Five particles with an exponential well in one dimension: the lowest level of each permutation symmetry

Five particles of equal mass move in the one-dimensional continuum at zero total momentum, with H = Σpᵢ²/2m + Σv(rᵢⱼ) over 10 pairs and v(r) = −12 exp(−r). Units are ħ = m = 1. Functions of their positions are sorted by Young diagrams, from the symmetric [5] to the antisymmetric [1,1,1,1,1]. Bound the bottom E of the spectrum for each diagram. Which orderings follow?

Bounds and ranges are rounded outwards (lower ends down, upper ends up). Gaps come from the printed numbers.

Pairs. At zero total momentum H is the sum over pairs of ap² + v with a = 2/5 (Hall–Post), so an even pair is above that operator's lowest even level, and an odd pair above its lowest odd one (0 if there is none). These are at least −8.518 and −4.740. On average, even pairs outnumber odd ones by the diagram's content, Σ(column − row).
Stars. H is also half the sum, over each choice of a central particle, of the others moving independently around it in ap² + v with a = 1/4 (Lévy-Leblond). They must fill its levels as if each column of the diagram were one kind of fermion. Let Fₙ be the sum of the lowest n, and F′ₙ the same for particles that must vanish at the centre, which see each odd level twice. A column of length n then contributes [(5 − n)Fₙ + nF′ₙ₋₁]/2. The lowest states are at or above −8.969, −5.578, −3.784, −2.415 and −1.500.
diagram | content | even, odd pairs | pairs: E ≥ | star sum | stars: E ≥
[5] | 10 | 10, 0 | −85.18 | 10 F₁ | −89.69
[4,1] | 5 | 7.5, 2.5 | −75.74 | 1.5 F₂ + F′₁ + 6 F₁ | −81.22
[3,2] | 2 | 6, 4 | −70.07 | 3 F₂ + 2 F′₁ + 2 F₁ | −72.74
[3,1,1] | 0 | 5, 5 | −66.29 | F₃ + 1.5 F′₂ + 4 F₁ | −70.95
[2,2,1] | −2 | 4, 6 | −62.52 | F₃ + 1.5 F′₂ + 1.5 F₂ + F′₁ | −62.47
[2,1,1,1] | −5 | 2.5, 7.5 | −56.85 | 0.5 F₄ + 2 F′₃ + 2 F₁ | −55.46
[1,1,1,1,1] | −10 | 0, 10 | −47.40 | 2.5 F′₄ | −39.97
Stars beat pairs for [2,2,1], [2,1,1,1] and [1,1,1,1,1].

Upper bounds come from one determinant for each column, a product that has exactly that symmetry because the columns fill nested sets of oscillator orbitals, the lowest being exp(−r²/2s). With Q quanta, their internal kinetic energy is (Q + 2)/2s, and their potential energy is a sum of Talmi integrals Iₖ, the means of v in the densities r²ᵏ exp(−r²/2s). As v is concave in r², any tangent α + λr² lies above it, and that solvable problem bounds E from the same side (envelope theory). The gap to the best lower bound is relative to the size of the lower bound.
diagram | Q | ⟨V⟩ | s | E ≤ | envelope: E ≤ | gap
[5] | 0 | 10I₀ | 0.0971 | −84.85 | −77.93 | 0.39%
[4,1] | 1 | (15/2)I₀ + (5/2)I₁ | 0.119 | −74.88 | −66.48 | 1.1%
[3,2] | 2 | (23/4)I₀ + (7/2)I₁ + (3/4)I₂ | 0.138 | −66.15 | −56.89 | 5.6%
[3,1,1] | 3 | (19/4)I₀ + (39/8)I₁ − (3/2)I₂ + (15/8)I₃ | 0.159 | −59.35 | −48.62 | 10%
[2,2,1] | 4 | (57/16)I₀ + (91/16)I₁ − (33/16)I₂ + (45/16)I₃ | 0.178 | −52.25 | −41.36 | 16%
[2,1,1,1] | 6 | (35/16)I₀ + (535/64)I₁ − (75/8)I₂ + (475/32)I₃ − (175/16)I₄ + (315/64)I₅ | 0.222 | −41.73 | −29.14 | 25%
[1,1,1,1,1] | 10 | a sum up to I₇ | 0.325 | −24.82 | −11.40 | 38%

What follows. The bounds order 18 of the 21 pairs of diagrams, through chains of these steps: [5] is below [4,1]; [4,1] is below [3,2] and [3,1,1]; [3,2] is below [2,2,1] and [2,1,1,1]; [3,1,1] is below [2,1,1,1]; [2,2,1] and [2,1,1,1] are below [1,1,1,1,1]. The step from [5] to [4,1] costs between 9.1 and 10.3.